N–D stretches of 2-aminothiazole, deuterated, with 2 quanta

In 2-aminothiazole (SMILES Nc1nccs1), take 2 N–D bonds that share their N atom (with D in place of H), namely those of the ND₂ group, and no other motion. With Δrᵢ a bond's extension and Morse parameters a = (2.13, 2.12) Å⁻¹, let xᵢ = aᵢΔrᵢ ∈ ℝ, pᵢ = −i∂/∂xᵢ and yᵢ = 1 − exp(−xᵢ). Masses, angles and B3LYP/def2-SVP force constants, rounded, give in cm⁻¹

H = 43.4p₁² + 43p₂² − 4.58p₁p₂ + 41000y₁² + 40900y₂² − 340y₁y₂.

With eigenvalues E₀ ≤ E₁ ≤ … counted by multiplicity, enclose the cluster E₃ to E₅, in which the bonds share 2 quanta. All claims are about this model, not about experiment.

Bounds, including derived ones and the highest Ritz value, are rounded outwards (lower ones down, upper ones up), and the fraction paid for each cross term is rounded up. Percentages come from the printed numbers.

Uncoupled, the Morse levels are 2667.883(v + ½) − 43.4(v + ½)² for bond 1 and 2652.320(v + ½) − 43(v + ½)² for bond 2. In products of those states the cluster's diagonal energies are 7713.4 for |20⟩; 7785.1 for |11⟩; 7684.7 for |02⟩. Moving one quantum gives elements such as ⟨20|H|11⟩ = −99.7; for harmonic bonds 1 and 2 with a single quantum it would be −2.29·30.79 − 170/30.79 = −76.0, where 30.79 is the geometric mean of √(41000/43.4) and √(40900/43). The eigenvalues of this block are the usual local-mode estimate, and are not bounds.

To count levels, pay for each cross term out of its two squares (2|ab| ≤ a² + b²). That leaves 0.946 of the pᵢ² terms and 0.995 of the yᵢ² terms, so H is at least a sum of Morse oscillators with levels 2588.355(v + ½) − 41.0564(v + ½)² for bond 1 and 2573.256(v + ½) − 40.678(v + ½)² for bond 2. It gives E₃ ≥ 7462.8, which is 127 too low. But it has just 6 states with at most 2 quanta, and the lowest of the others, |03⟩, proves E₆ ≥ 9792.

That is 1902 above the highest Ritz value in those 6 products, 7889.52, so Temple's inequality, with that Ritz vector's variance, gives E₅ ≥ 7882.37. For the other levels it would divide by spacings inside the cluster. Lehmann's method needs only the outer gap: if (H − λ)(H − 9792) is negative on a j-dimensional space, then E_(6−j) > λ. The table gives the distance between Lehmann's and Ritz's bounds before rounding (but with their floating-point margins), for three levels and for the widest in the cluster, which is also given relative to the cluster's spread of 297.

quanta in the basis | functions | E₀ | E₃ | E₅ | widest | widest/spread | time
≤ 2 | 6 | 0.036 | 6.2 | 7.1 | 7.1 | 2.4% | 20 ms
≤ 4 | 15 | 0.00013 | 0.89 | 0.27 | 0.89 | 0.30% | 20 ms
≤ 6 | 28 | 1.6×10⁻⁶ | 0.0044 | 0.0039 | 0.0044 | 0.0015% | 30 ms
≤ 8 | 45 | 7.6×10⁻⁸ | 8.4×10⁻⁵ | 7.1×10⁻⁵ | 9.5×10⁻⁵ | 3.2×10⁻⁵% | 30 ms

The best enclosures are 2637.63413 ≤ E₀ ≤ 2637.63414 and the following. The last column is the Ritz state's weight on products with all quanta in one bond, uncertified.

level | enclosure | block's eigenvalue | which is | weight
E₃ | [7589.51953, 7589.51963] | 7591.95 | too high | 0.66
E₄ | [7699.76456, 7699.76467] | 7702.24 | too high | 0.99
E₅ | [7886.70231, 7886.70239] | 7889.01 | too high | 0.35

The same calculation encloses the lower clusters. The lowest 2 levels of a cluster span [145.50, 145.51] with 1 quantum and [110.24, 110.25] with 2. So for these N–D bonds the span provably shrinks from 1 to 2 quanta.

Gaps and ratios use the printed bounds unless stated. Intermediate decimals and uncertified values are each rounded from full precision.